Freezing one spin at a time: a lower bound for a seven-site cluster with 12 bonds in the Hubbard model

The seven sites have one orbital each, and the 12 bonds are 1–2–…–7, 1–7, 2–5, 2–7, 3–5, 3–6 and 4–7. The Hamiltonian is H = −t Σ hᵢⱼ + U Σ nᵢ↑nᵢ↓, where hᵢⱼ = Σσ (c†ᵢσ cⱼσ + h.c.) hops along a bond. Here t = 1 and U = 6, so energies are in units of t.

We bound E₀, the lowest energy of this finite lattice model with four electrons, from below using only 7×7 matrices.

Bounds are rounded outwards (lower ones down, upper ones up), unless marked “about”. Gaps and percentages come from the printed numbers.

The one-electron levels are −3.557, −1.222, −0.141, 0, 1, 1.201 and 2.719, so four free electrons close a shell below a gap of 1.081. Minimizing the one-body part and the interaction separately gives about −9.56. From above, the best determinant found, which breaks spin symmetry with |n↑ − n↓| up to 0.74, gives −6.366 and a Lanczos vector of spin 0 over 441 determinants gives E₀ ≤ −7.479, a correlation energy of 1.113.

Every multiplet has a state with two electrons of each spin. Write H = H↑ + H↓, where H↑ has the up spins' one-body terms and half of the interaction. The down electrons don't move in H↑ (a Falicov–Kimball model), so its minimum is found by freezing them on two sites, raising those by 3, and filling the lowest two levels. H↓ has the same minimum. There are 21 patterns, in 12 symmetry classes, and all were bounded in interval arithmetic in <0.01 s. These are the lowest eight and the highest two. A bond is cut if just one of its ends holds a frozen electron.

frozen on | equivalent patterns | bonds cut | moving electrons there | energy ≥
{4, 6} | 1 | 6 | 0.11 | −4.1966
{2, 4} | 2 | 7 | 0.14 | −4.0505
{4, 7} | 2 | 5 | 0.13 | −3.9924
{3, 4} | 4 | 5 | 0.15 | −3.9371
{1, 4} | 2 | 5 | 0.14 | −3.8588
{2, 3} | 2 | 6 | 0.18 | −3.7712
{3, 7} | 2 | 8 | 0.18 | −3.7457
{1, 2} | 1 | 4 | 0.13 | −3.7310
{1, 3} | 2 | 6 | 0.21 | −3.5148
{1, 7} | 1 | 4 | 0.14 | −3.5005

With {4, 6} frozen, the filled levels are −3.095 and −1.102, and the next is 0.520. Before rounding, the filled levels add up to the table's first energy, so E₀ ≥ 2×(−4.1966) = −8.3932. That closes 56% of the distance from −9.56 to the upper bound and leaves 82% of the correlation energy.

Nothing yet makes the frozen and the moving electrons share one density, as the two spins do at Sᶻ = 0 in any multiplet. Adding Σ wᵢ(nᵢ↑ − nᵢ↓) to H↑ and subtracting it from H↓ leaves H unchanged, and keeps the halves mirror images. A moving electron now pays wᵢ and a frozen one −wᵢ. The table gives mean densities per spin and site for the pattern above, each rounded on its own, and tuned values of w, with w₁ = 0.

equivalent sites | frozen | moving | trial state | w
1 | 0 | 0.42 | 0.36 | 0
2 | 0 | 0.29 | 0.32 | −0.16
3, 5 | 0 | 0.40 | 0.28 | −0.07
4, 6 | 1 | 0.05 | 0.20 | −0.28
7 | 0 | 0.39 | 0.35 | −0.11

lowest patterns now | bonds cut | filled levels' sum ≥ | Σw over the pattern | energy ≥
{4, 7} | 5 | −4.2092 | −0.39 | −3.8192
{3, 7} | 8 | −3.9987 | −0.18 | −3.8187
{3, 4} | 5 | −4.1678 | −0.35 | −3.8178
{1, 2} | 4 | −3.9771 | −0.16 | −3.8171
{1, 4} | 5 | −4.0951 | −0.28 | −3.8151
{4, 6} | 6 | −4.3737 | −0.56 | −3.8137

So E₀ ≥ 2×(−3.8192) = −7.6384, and the gap shrinks by 83%, to 14% of the correlation energy. For other U and electron numbers N the same steps give:

U | N | a lowest pattern at w = 0 | bonds cut | E₀ ≥ | with tuned w | E₀ ≤ (determinant)
−4 | 4 | {3, 7} | 8 | −13.714 | −13.496 | −12.488
0.5 | 4 | {4, 6} | 6 | −9.404 | −9.272 | −9.245
2 | 4 | {4, 6} | 6 | −9.021 | −8.590 | −8.319
4 | 4 | {4, 6} | 6 | −8.653 | −8.010 | −7.190
8 | 4 | {4, 6} | 6 | −8.204 | −7.397 | −5.826
16 | 4 | {4, 6} | 6 | −7.789 | −6.952 | −4.973
6 | 2 | {1} | 2 | −6.955 | −6.568 | −6.187
6 | 6 | {1, 3, 4} | 7 | −6.562 | −6.206 | −4.803
6 | 8 | {1, 2, 3, 5} | 6 | −0.625 | −0.150 | 1.651
6 | 10 | {1, 2, 3, 4, 7} | 5 | 11.063 | 11.212 | 12.097